CH⁵⁺ at a bond length of 0.24: a lower bound from the local energy of a Jastrow function, built term by term from a shortlist

Two electrons move around these fixed nuclei, with positions (x, y, z) in bohr:
  1: charge 6 at (0, 0, −0.001)
  2: charge 1 at (0, 0, 0.239)
E is the ground-state energy. In atomic units, without the constant repulsion between the nuclei, H = −∇²/2 + V, where ∇ acts on the coordinates of both electrons, u is the distance between them, and V is 1/u plus the sum over electrons and nuclei of −(charge)/(distance). Write Δ for ∇².
A variational calculation with many Gaussians gives −39.687, a little above E (computed). The task is to prove a lower bound without a basis set.

Terms that are alike share a coefficient, and are written as sums:
  Σ is over all the nuclei
  Σ_A is over nucleus 1
  Σ_B is over nucleus 2
  Σ_K is over the pair (1, 2), 0.24 apart
Inside a sum, a is an electron's distance from the first nucleus and b from the second. So |∇a| = 1 and Δa = 2/a, and c = ∇a·∇b is the cosine of the angle between the directions to the two nuclei. Also r² = x² + y² + z². A term for one electron stands for its sum over both.
Terms for both electrons depend on u and, inside a sum, on the electrons' distances a₁ and a₂ from the nucleus, on Hylleraas's coordinates s = a₁ + a₂ and t = a₁ − a₂, and on the scalar product h of their positions measured from it. In those terms p = a₁a₂, and c is instead h/p, the cosine of the angle between the electrons. Then
  |∇s|² = 2, |∇t|² = 2, |∇u|² = 2, |∇h|² = (s² + t²)/2, ∇s·∇t = 0, ∇s·∇u = s(1 − c)/u, ∇s·∇h = sc, ∇t·∇u = t(1 + c)/u, ∇t·∇h = −tc, ∇u·∇h = −u, Δs = 2s/p, Δt = −2t/p, Δu = 4/u, Δh = 0.

The local energy of φ = exp(−S) is
  W = Hφ/φ = V + ΔS/2 − |∇S|²/2.
For any state ψ, integration by parts gives ⟨ψ|H − W|ψ⟩ = ∫|∇ψ − ψ∇φ/φ|²/2 ≥ 0, so E ≥ inf W (Barta's inequality). Here S must be finite inside the region. It may have cusps, but no kink across a surface, which would add a delta function to W. W is concave in the coefficients of S, so optimizing them is a convex problem with one constraint for each configuration, and only a few constraints are active. Adding a multiple of f to S changes W at the rate Δf/2 − ∇S·∇f. It can raise the best bound by at most its coefficient times the sum of these rates, weighted by the active constraints' Lagrange multipliers. Limits are for ε → 0⁺. Where W diverges, the constraint is that its leading coefficient is not negative, and the rates are those of that coefficient. The rates use the printed coefficients. Multipliers and optimized values are only computed. The multipliers add up to 1, apart from those where W diverges, and negligible ones are left out. “Proved” means that W ≥ the bound was verified for all configurations by interval arithmetic on boxes, with 1/r as a coordinate far away, and with each pole bounded through its coefficient. In six dimensions that is costly, so only the last S is proved. To keep it affordable, the optimization holds the coefficient of each pole at a nucleus above 0.072, and that of 1/u above 0.15. The proved bound is rounded down, and the gaps and the final percentage come from the printed energies.

Start with S = α Σ_A(a) + β Σ_B(a), a product of orbitals on all the nuclei. W's poles at the nuclei must not be negative, so α ≥ 6 and β ≥ 1. But far away all the ∇a are parallel, so |∇S|² tends to at least 98, and the best bound is only −49. S needs each cusp only near its own nucleus.

The first new term comes from a scan of logarithms and reciprocals of sums over the nuclei, with constants sized from the charges and the variational calculation. Every candidate in turn is added, with all the coefficients roughly optimized, and one is picked by how much of the gap to the computed E it closes, with a penalty for its length. The other candidates shown are sampled afterwards, favouring those that gain, but leaving out any that beat it or nearly tie.

Round 1. About 60 candidates are tried for a term γf, including these:
  f = ln(2 Σ_A(exp(−6a)) + Σ_B(exp(−6a))).
  f = ln(Σ(exp(−5a))), for which, with m for the sum, ∇m = Σ((−5 exp(−5a))∇a), Δm = Σ((25 − 10/a) exp(−5a)) and Δf = Δm/m − |∇m|²/m².
  f = ln(5 Σ_A(exp(−3a)) + Σ_B(exp(−3a))).
With all the coefficients optimized again:
  f | best γ | bound
  ln(2 Σ_A(exp(−6a)) + Σ_B(exp(−6a))) | −0.22 | −42.7
  ln(Σ(exp(−5a))) | −0.28 | −42.9
  ln(5 Σ_A(exp(−3a)) + Σ_B(exp(−3a))) | −1.3 | −42.5
Keep ln(5 Σ_A(exp(−3a)) + Σ_B(exp(−3a))), so that S = α Σ_A(a) + β Σ_B(a) + γ ln(5 Σ_A(exp(−3a)) + Σ_B(exp(−3a))).
Refined further, the optimum has γ ≈ −1.28, β ≈ −0.048 and α ≈ 2.57, and before rounding gives inf W ≈ −42.52 (computed), which leaves a gap of 2.8 to the computed E.
At the optimum, the active constraints are:
  (1) electron 1 at (−0.075, 0.069, 0.071), 0.12 from nucleus 1; electron 2 at (0.67/ε, 0, −0.74/ε), far away: multiplier 1
  (2) electron 1 at (ε, 0, −0.001), on nucleus 1; electron 2 at (0.8/ε, 0, 0.6/ε), far away: εW → α − 2.73γ − 6 (to three digits), multiplier 4.1
  (3) electron 1 at (ε, 0, 0.239), on nucleus 2; electron 2 at (1/ε, 0, 0.3/ε), far away: εW → β − 0.874γ − 1 (to three digits), multiplier 1.2

Later terms often gain nothing until others are there, so a larger search, which is not shown, first makes a shortlist. From about 260 simple terms, sized in the same way, it adds many to S, picking each to reduce the mean square of W's shortfall below a goal near the computed E. It then drops the least useful of them until eight are left, and repeats the adding and dropping twice more.
The later rounds go back to the S of round 1, and only decide in what order to add these terms, and when to stop. Each optimizes roughly with every unused one, then fully with the three that look best, and keeps the best of those. Their pairs are tried too, and the best pair is kept instead if it does clearly better and none of the three gains much alone. Only then are the pairs shown, without near-ties. A few other terms are drawn at random for comparison. They are never kept, and are left out if they nearly tie with the best of the three, or beat it.

Round 2. The shortlist has eight candidates for a term δf, and these look best:
  f = ln(Σ(a)), for which, with m for the sum, ∇m = Σ((1)∇a), Δm = Σ(2/a) and Δf = Δm/m − |∇m|²/m².
  f = Σ_K(1/(0.01 + ab)), Δf = Σ_K(−2a/(b(0.01 + ab)²) − 2b/(a(0.01 + ab)²) − 2c/(0.01 + ab)² + 2a²/(0.01 + ab)³ + 2b²/(0.01 + ab)³ + 4abc/(0.01 + ab)³).
  f = Σ_A(ln(0.5 + a)), Δf = Σ_A(2/(a(0.5 + a)) − 1/(0.5 + a)²).
Others, for comparison:
  f = Σ_B(t²u/(0.3 + s)³), Δf = Σ_B(4t²(2 + c)/(u(0.3 + s)³) + 4u/(0.3 + s)³ − 4t²u/(p(0.3 + s)³) + 6st²(c − 1)/(u(0.3 + s)⁴) − 6st²u/(p(0.3 + s)⁴) + 24t²u/(0.3 + s)⁵).
  f = Σ_A(t²/(1 + s + u)), Δf = Σ_A(4/(1 + s + u) − 4t²/(p(1 + s + u)) − 4t²(2 + c)/(u(1 + s + u)²) − 2st²/(p(1 + s + u)²) + 4st²(1 − c)/(u(1 + s + u)³) + 8t²/(1 + s + u)³).
  f = Σ_A(1/(1 + s)), Δf = Σ_A(4/(1 + s)³ − 2s/(p(1 + s)²)).
With all the coefficients optimized again:
  f | rates at (1), (2), (3) | weighted sum | best δ | bound
  ln(Σ(a)) | 13, 4.2, 4.2 | 35 | 0.023 | −41.75
  Σ_K(1/(0.01 + ab)) | 410, −2400, −2400 | −12000 | −0.00016 | −42.24
  Σ_A(ln(0.5 + a)) | 2.2, 2.0, 0 | 10 | 0.19 | −41.63
  Σ_B(t²u/(0.3 + s)³) | 0, 0, 0 | 0 | no gain (meaning under about 1% of what is left to gain)
  Σ_A(t²/(1 + s + u)) | −4.7, −1.3, 0 | −10 | −0.22 | −42.03
  Σ_A(1/(1 + s)) | 0, 0, 0 | 0 | no gain
Keep Σ_A(ln(0.5 + a)), so that S = α Σ_A(a) + β Σ_B(a) + γ ln(5 Σ_A(exp(−3a)) + Σ_B(exp(−3a))) + δ Σ_A(ln(0.5 + a)).
Refined further, the optimum has δ ≈ 0.191, γ ≈ −1.21, β ≈ 0.0107 and α ≈ 2.37, and before rounding gives inf W ≈ −41.63 (computed), which leaves a gap of 1.9.
At the optimum, the active constraints are:
  (1) electron 1 at (0.136, 0, 0.015), 0.14 from nucleus 1; electron 2 at (−0.324, 0, 0.098), 0.34 from nucleus 1; u ≈ 0.47: multiplier 1
  (2) electron 1 at (ε, 0, −0.001), on nucleus 1; electron 2 at (0.32, 0, 0.66), 0.53 from nucleus 2; u ≈ 0.73: εW → α − 2.73γ + 2δ − 6 (to three digits), multiplier 1.9
  (3) electron 1 at (ε, 0, 0.239), on nucleus 2; electron 2 at (0.95, 0, −0.23), 0.98 from nucleus 1; u ≈ 1.1: εW → β − 0.874γ − 1 (to three digits), multiplier 1.1

Round 3. The shortlist has seven candidates for a term ηf, and these look best:
  f = Σ_K(1/(0.01 + ab)).
  f = ln(Σ(a)).
  f = Σ_A(ln(1 + s + u)), Δf = Σ_A(4/(u(1 + s + u)) + 2s/(p(1 + s + u)) − 4/(1 + s + u)² − 2s(1 − c)/(u(1 + s + u)²)).
Others, for comparison:
  f = Σ(t²/(0.2 + s)²), Δf = Σ(4/(0.2 + s)² − 4t²/(p(0.2 + s)²) − 4st²/(p(0.2 + s)³) + 12t²/(0.2 + s)⁴).
  f = Σ_B(t²u/(0.2 + s)²), Δf = Σ_B(4t²(2 + c)/(u(0.2 + s)²) + 4u/(0.2 + s)² − 4t²u/(p(0.2 + s)²) + 4st²(c − 1)/(u(0.2 + s)³) − 4st²u/(p(0.2 + s)³) + 12t²u/(0.2 + s)⁴).
With all the coefficients optimized again:
  f | rates at (1), (2), (3) | weighted sum | best η | bound
  Σ_K(1/(0.01 + ab)) | 1100, −2400, −2400 | −6100 | −0.000021 | −41.58
  ln(Σ(a)) | −14.6, 4.17, 4.17 | −2.1 | −0.020 | −41.60
  Σ_A(ln(1 + s + u)) | −6.0, 0.41, 0 | −5.2 | −0.19 | −40.98
  Σ(t²/(0.2 + s)²) | 4.5, −3.0, −2.5 | −4.0 | no gain
  Σ_B(t²u/(0.2 + s)²) | 1.0, 0, −2.6 | −1.9 | no gain
Keep Σ_A(ln(1 + s + u)), so that S = α Σ_A(a) + β Σ_B(a) + γ ln(5 Σ_A(exp(−3a)) + Σ_B(exp(−3a))) + δ Σ_A(ln(0.5 + a)) + η Σ_A(ln(1 + s + u)).
Refined further, the optimum has η ≈ −0.194, δ ≈ 0.417, γ ≈ −1.17, β ≈ 0.047 and α ≈ 2.23, and before rounding gives inf W ≈ −40.98 (computed), which leaves a gap of 1.3.
At the optimum, the active constraints are:
  (1) electron 1 at (0.093, 0, 0.002), 0.093 from nucleus 1; electron 2 at (0.463, 0, 0.13), 0.48 from nuclei 1 and 2; u ≈ 0.39: multiplier 0.72
  (2) electron 1 at (−0.19, 0, 0.04), 0.19 from nucleus 1; electron 2 at (0.19, 0, 0.04), 0.19 from nucleus 1; u ≈ 0.38: multiplier 0.28
  (3) electron 1 at (ε, 0, 0.239), on nucleus 2; electron 2 at (0.07, 0, −0.13), 0.15 from nucleus 1; u ≈ 0.38: εW → β − 0.874γ − 1 (to three digits), multiplier 1.3

Round 4. The shortlist has six candidates for a term ζf, and these look best:
  f = Σ_K(1/(0.01 + ab)).
  f = Σ(t²/(0.3 + u)²), Δf = Σ(4/(0.3 + u)² − 4t²/(p(0.3 + u)²) − 8t²(2 + c)/(u(0.3 + u)³) + 12t²/(0.3 + u)⁴).
  f = 1/(0.03 + r²), Δf = 8r²/(0.03 + r²)³ − 6/(0.03 + r²)².
Others, for comparison:
  f = ln(Σ(1/(1 + a))), for which, with m for the sum, ∇m = Σ((−1/(1 + a)²)∇a), Δm = Σ(2/(1 + a)³ − 2/(a(1 + a)²)) and Δf = Δm/m − |∇m|²/m².
  f = Σ_K(ln(a² + b²)), Δf = Σ_K(12/(a² + b²) − 4a²/(a² + b²)² − 4b²/(a² + b²)² − 8abc/(a² + b²)²).
With all the coefficients optimized again:
  f | rates at (1), (2), (3) | weighted sum | best ζ | bound
  Σ_K(1/(0.01 + ab)) | 1000, 1200, −2400 | −2100 | −0.000013 | −40.96
  Σ(t²/(0.3 + u)²) | −22, 8.7, −1.6 | −15 | −0.023 | −40.85
  1/(0.03 + r²) | −540, 670, 0 | −200 | no gain
  ln(Σ(1/(1 + a))) | 0.357, 1.35, −0.554 | −0.085 | no gain
  Σ_K(ln(a² + b²)) | −2.7, −21, 0 | −7.8 | −0.0065 | −40.94
Keep Σ(t²/(0.3 + u)²), so that S = α Σ_A(a) + β Σ_B(a) + γ ln(5 Σ_A(exp(−3a)) + Σ_B(exp(−3a))) + δ Σ_A(ln(0.5 + a)) + η Σ_A(ln(1 + s + u)) + ζ Σ(t²/(0.3 + u)²).
Refined further, the optimum has ζ ≈ −0.024, η ≈ −0.274, δ ≈ 0.422, γ ≈ −1.17, β ≈ 0.0512 and α ≈ 2.31, and before rounding gives inf W ≈ −40.85 (computed), which leaves a gap of 1.2.
At the optimum, the active constraints are:
  (1) electron 1 at (0.12, 0, 0), 0.12 from nucleus 1; electron 2 at (0.25, 0, 0.32), 0.26 from nucleus 2; u ≈ 0.35: multiplier 0.77
  (2) electron 1 at (0.19, 0, 0.06), 0.20 from nucleus 1; electron 2 at (−0.19, 0, 0.06), 0.20 from nucleus 1; u ≈ 0.38: multiplier 0.23
  (3) electron 1 at (ε, 0, 0.239), on nucleus 2; electron 2 at (1/ε, 0, 0), far away: εW → β − 0.874γ − 1 (to three digits), multiplier 0.25
  (4) electron 1 at (ε², 0, −0.001), on nucleus 1; electron 2 at (0.6ε, 0, −0.001 − 0.8ε), on nucleus 1; u → 0: ε²W → α − 2.73γ + 2δ + η − 6 (to three digits), multiplier 1.4

Round 5. The shortlist has five candidates for a term κf, and these look best:
  f = Σ_K(1/(0.01 + ab)).
  f = Σ_B(t²/(0.3 + u)²), Δf = Σ_B(4/(0.3 + u)² − 4t²/(p(0.3 + u)²) − 8t²(2 + c)/(u(0.3 + u)³) + 12t²/(0.3 + u)⁴).
  f = ln(Σ(a)).
Others, for comparison:
  f = ln(Σ(1/(0.2 + a²))), for which, with m for the sum, ∇m = Σ((−2a/(0.2 + a²)²)∇a), Δm = Σ(8a²/(0.2 + a²)³ − 6/(0.2 + a²)²) and Δf = Δm/m − |∇m|²/m².
  f = Σ(t²/(0.2 + s)²).
  f = Σ_A(ln(0.05 + a)), Δf = Σ_A(2/(a(0.05 + a)) − 1/(0.05 + a)²).
With all the coefficients optimized again:
  f | rates at (1), (2), (3), (4) | weighted sum | best κ | bound
  Σ_K(1/(0.01 + ab)) | 1200, 1100, −2400, −2400 | −2800 | −0.000051 | −40.78
  Σ_B(t²/(0.3 + u)²) | 4.8, 4.3, 0, 0 | 4.7 | 0.054 | −40.65
  ln(Σ(a)) | −14, −15, 4.2, 4.2 | −7.3 | −0.030 | −40.71
  ln(Σ(1/(0.2 + a²))) | −0.78, −3.4, 0, 0 | −1.4 | −0.041 | −40.83
  Σ(t²/(0.2 + s)²) | 3.9, 9.4, 0, 0 | 5.2 | 0.033 | −40.73
  Σ_A(ln(0.05 + a)) | −15, −23, 0, 20 | 11 | 0.0081 | −40.79
Keep Σ_B(t²/(0.3 + u)²), so that S = α Σ_A(a) + β Σ_B(a) + γ ln(5 Σ_A(exp(−3a)) + Σ_B(exp(−3a))) + δ Σ_A(ln(0.5 + a)) + η Σ_A(ln(1 + s + u)) + ζ Σ(t²/(0.3 + u)²) + κ Σ_B(t²/(0.3 + u)²).
Refined further, the optimum has κ ≈ 0.0547, ζ ≈ −0.0473, η ≈ −0.34, δ ≈ 0.451, γ ≈ −1.18, β ≈ 0.0544 and α ≈ 2.29, and before rounding gives inf W ≈ −40.65 (computed), which leaves a gap of 0.96.
At the optimum, the active constraints are:
  (1) electron 1 at (−0.04, 0.19, 0.05), 0.20 from nucleus 1; electron 2 at (0.19, 0, 0.05), 0.20 from nucleus 1; u ≈ 0.30: multiplier 0.5
  (2) electron 1 at (0.135, 0.003, −0.03), 0.14 from nucleus 1; electron 2 at (0.237, 0, 0.271), 0.24 from nucleus 2; u ≈ 0.32: multiplier 0.27
  (3) electron 1 at (0.14, 0, 0.03), 0.14 from nucleus 1; electron 2 at (0.47, 0, −0.19), 0.51 from nucleus 1; u ≈ 0.40: multiplier 0.23
  (4) electron 1 at (ε, 0, 0.239), on nucleus 2; electron 2 at (0.15, 0, −0.01), 0.15 from nucleus 1; u ≈ 0.29: εW → β − 0.874γ − 1.67ζ − 1.67κ − 1 (to three digits), multiplier 0.74
  (5) electron 1 at (ε², 0, −0.001), on nucleus 1; electron 2 at (ε, 0, 0.1ε − 0.001), on nucleus 1; u → 0: ε²W → α − 2.73γ + 2δ + η − 6 (to three digits), multiplier 2.2

Round 6. The shortlist has four candidates for a term νf, and these look best:
  f = 1/(0.03 + r²).
  f = Σ_K(1/(0.01 + ab)).
  f = Σ_A(t²/(0.3 + s)³), Δf = Σ_A(4/(0.3 + s)³ − 4t²/(p(0.3 + s)³) − 6st²/(p(0.3 + s)⁴) + 24t²/(0.3 + s)⁵).
Others, for comparison:
  f = ln(Σ(exp(−12a))), for which, with m for the sum, ∇m = Σ((−12 exp(−12a))∇a), Δm = Σ((144 − 24/a) exp(−12a)) and Δf = Δm/m − |∇m|²/m².
  f = Σ(t²/((0.3 + s)(0.3 + u))).
With all the coefficients optimized again:
  f | rates at (1), (2), (3), (4), (5) | weighted sum | best ν | bound
  1/(0.03 + r²) | 670, 300, 240, 0, 0 | 470 | 0.00065 | −40.45
  Σ_K(1/(0.01 + ab)) | 1100, 1300, 860, −2400, −2400 | −6000 | −0.000053 | −40.49
  Σ_A(t²/(0.3 + s)³) | 5.9, 3.1, 2.0, 0, 0 | 4.2 | 0.027 | −40.55
  ln(Σ(exp(−12a))) | 42.0, 15.3, 54.8, −11.4, −11.4 | 4.2 | no gain
  Σ(t²/((0.3 + s)(0.3 + u))) | 8.8, 3.7, −8.4, −2.1, 0 | 1.9 | 0.053 | −40.61
Keep 1/(0.03 + r²), so that S = α Σ_A(a) + β Σ_B(a) + γ ln(5 Σ_A(exp(−3a)) + Σ_B(exp(−3a))) + δ Σ_A(ln(0.5 + a)) + η Σ_A(ln(1 + s + u)) + ζ Σ(t²/(0.3 + u)²) + κ Σ_B(t²/(0.3 + u)²) + ν/(0.03 + r²).
Refined further, the optimum has ν ≈ 0.000646, κ ≈ 0.0859, ζ ≈ −0.0793, η ≈ −0.347, δ ≈ 0.386, γ ≈ −1.2, β ≈ 0.0372 and α ≈ 2.37, and before rounding gives inf W ≈ −40.45 (computed), which leaves a gap of 0.76.
At the optimum, the active constraints are:
  (1) electron 1 at (0.032, 0.131, 0.014), 0.14 from nucleus 1; electron 2 at (0.343, 0, 0.256), 0.34 from nucleus 2; u ≈ 0.42: multiplier 0.83
  (2) electron 1 at (0.05, 0.001, −0.078), 0.092 from nucleus 1; electron 2 at (0.089, 0, 0.053), 0.10 from nucleus 1; u ≈ 0.14: multiplier 0.15
  (3) electron 1 at (0.14, 0, 0.01), 0.14 from nucleus 1; electron 2 at (0.09, 0, 0.5), 0.28 from nucleus 2; u ≈ 0.49: multiplier 0.02
  (4) electron 1 at (ε, 0, 0.239), on nucleus 2; electron 2 at (0.1, 0, −0.04), 0.11 from nucleus 1; u ≈ 0.30: εW → β − 0.874γ − 1.67ζ − 1.67κ − 1 (to three digits), multiplier 0.77
  (5) electron 1 at (ε², 0, −0.001), on nucleus 1; electron 2 at (ε, 0, 0.1ε − 0.001), on nucleus 1; u → 0: ε²W → α − 2.73γ + 2δ + η − 6 (to three digits), multiplier 0.7

Round 7. The shortlist has three candidates for a term τf:
  f = ln(Σ(a)).
  f = Σ_A(t²/(0.3 + s)³).
  f = Σ_K(1/(0.01 + ab)).
Another, for comparison:
  f = Σ_B(u²/(1 + s)), Δf = Σ_B(12/(1 + s) − 4s(1 − c)/(1 + s)² − 2su²/(p(1 + s)²) + 4u²/(1 + s)³).
With all the coefficients optimized again:
  f | rates at (1), (2), (3), (4), (5) | weighted sum | best τ | bound
  ln(Σ(a)) | −14, 13, −16, 4.2, 4.2 | −3.8 | −0.016 | −40.42
  Σ_A(t²/(0.3 + s)³) | 2.0, 16, 1.8, 0, 0 | 4.1 | 0.049 | −40.29
  Σ_K(1/(0.01 + ab)) | 1000, 1600, 1100, −2400, −2400 | −2400 | −0.000015 | −40.44
  Σ_B(u²/(1 + s)) | 0.34, 2.5, −0.49, −0.052, 0 | 0.61 | 0.018 | −40.44
Keep Σ_A(t²/(0.3 + s)³), so that S = α Σ_A(a) + β Σ_B(a) + γ ln(5 Σ_A(exp(−3a)) + Σ_B(exp(−3a))) + δ Σ_A(ln(0.5 + a)) + η Σ_A(ln(1 + s + u)) + ζ Σ(t²/(0.3 + u)²) + κ Σ_B(t²/(0.3 + u)²) + ν/(0.03 + r²) + τ Σ_A(t²/(0.3 + s)³).
Refined further, the optimum has τ ≈ 0.0488, ν ≈ 0.000789, κ ≈ 0.119, ζ ≈ −0.111, η ≈ −0.377, δ ≈ 0.416, γ ≈ −1.19, β ≈ 0.0405 and α ≈ 2.36, and before rounding gives inf W ≈ −40.29 (computed), which leaves a gap of 0.60.
At the optimum, the active constraints are:
  (1) electron 1 at (0.024, 0.101, −0.012), 0.10 from nucleus 1; electron 2 at (0.278, 0, 0.199), 0.28 from nucleus 2; u ≈ 0.35: multiplier 0.61
  (2) electron 1 at (0.174, 0, 0.176), 0.19 from nucleus 2; electron 2 at (0.258, 0, −0.075), 0.27 from nucleus 1; u ≈ 0.26: multiplier 0.25
  (3) electron 1 at (0.071, 0, −0.06), 0.092 from nucleus 1; electron 2 at (0.098, 0, 0.065), 0.12 from nucleus 1; u ≈ 0.13: multiplier 0.07
  (4) electron 1 at (0.2, 0.01, 0.05), 0.21 from nucleus 1; electron 2 at (−1.3, 0, 4), 4.0 from nucleus 2; u ≈ 4.2: multiplier 0.07
  (5) electron 1 at (ε, 0, −0.001), on nucleus 1; electron 2 at (0.05, 0, −0.03), 0.058 from nucleus 1; u ≈ 0.058: εW → α − 2.73γ + 2δ + 0.896η − 0.903ζ − 3.14τ − 6 (to three digits), multiplier 0.67
  (6) electron 1 at (ε, 0, 0.239), on nucleus 2; electron 2 at (0.23, 0, 0.05), 0.24 from nucleus 1; u ≈ 0.30: εW → β − 0.874γ − 1.67ζ − 1.67κ − 1 (to three digits), multiplier 0.5

Round 8. The shortlist has two candidates for a term ξf:
  f = Σ_K(1/(0.01 + ab)).
  f = ln(Σ(a)).
Others, for comparison:
  f = Σ_A(t²/(0.3 + u)), Δf = Σ_A(4/(0.3 + u) − 4t²/(p(0.3 + u)) − 4t²(2 + c)/(u(0.3 + u)²) + 4t²/(0.3 + u)³).
  f = Σ(u²/(1 + s)³), Δf = Σ(12/(1 + s)³ − 12s(1 − c)/(1 + s)⁴ − 6su²/(p(1 + s)⁴) + 24u²/(1 + s)⁵).
With all the coefficients optimized again:
  f | rates at (1), (2), (3), (4), (5), (6) | weighted sum | best ξ | bound
  Σ_K(1/(0.01 + ab)) | 1300, 860, 1600, 570, −2400, −2400 | −1600 | −0.0000080 | −40.28
  ln(Σ(a)) | −10, −18, 12, −11, 4.2, 4.2 | −5.6 | −0.015 | −40.24
  Σ_A(t²/(0.3 + u)) | −1.9, 3.5, 4.4, −2.0, −0.32, 0 | −0.33 | no gain
  Σ(u²/(1 + s)³) | 0.24, 1.7, 3.2, 0.14, −0.0080, −0.094 | 0.75 | 0.062 | −40.26
One pair, as ξf + θg:
  f | g | best ξ, θ | bound
  ln(Σ(a)) | Σ_K(1/(0.01 + ab)) | −0.024, −0.000048 | −40.12
Keep ln(Σ(a)) and Σ_K(1/(0.01 + ab)), so that S = α Σ_A(a) + β Σ_B(a) + γ ln(5 Σ_A(exp(−3a)) + Σ_B(exp(−3a))) + δ Σ_A(ln(0.5 + a)) + η Σ_A(ln(1 + s + u)) + ζ Σ(t²/(0.3 + u)²) + κ Σ_B(t²/(0.3 + u)²) + ν/(0.03 + r²) + τ Σ_A(t²/(0.3 + s)³) + ξ ln(Σ(a)) + θ Σ_K(1/(0.01 + ab)).
Refined further, the optimum has θ ≈ −0.0000455, ξ ≈ −0.024, τ ≈ 0.0585, ν ≈ 0.00052, κ ≈ 0.112, ζ ≈ −0.111, η ≈ −0.386, δ ≈ 0.486, γ ≈ −1.08, β ≈ 0.144 and α ≈ 2.58, and before rounding gives inf W ≈ −40.12 (computed), which leaves a gap of 0.43.

With the coefficients rounded one at a time, optimizing the rest again, and with room left for the interval arithmetic,
  S = 2.57 Σ_A(a) + 0.143 Σ_B(a) − 1.08 ln(5 Σ_A(exp(−3a)) + Σ_B(exp(−3a))) + 0.49 Σ_A(ln(0.5 + a)) − 0.39 Σ_A(ln(1 + s + u)) − 0.11 Σ(t²/(0.3 + u)²) + 0.11 Σ_B(t²/(0.3 + u)²) + 0.0005/(0.03 + r²) + 0.06 Σ_A(t²/(0.3 + s)³) − 0.024 ln(Σ(a)) − 0.00005 Σ_K(1/(0.01 + ab))
is proved to give E ≥ −40.16. Without the electrons' repulsion the energy would be −43.45 (computed), so the bound recovers about 87% of what the repulsion adds.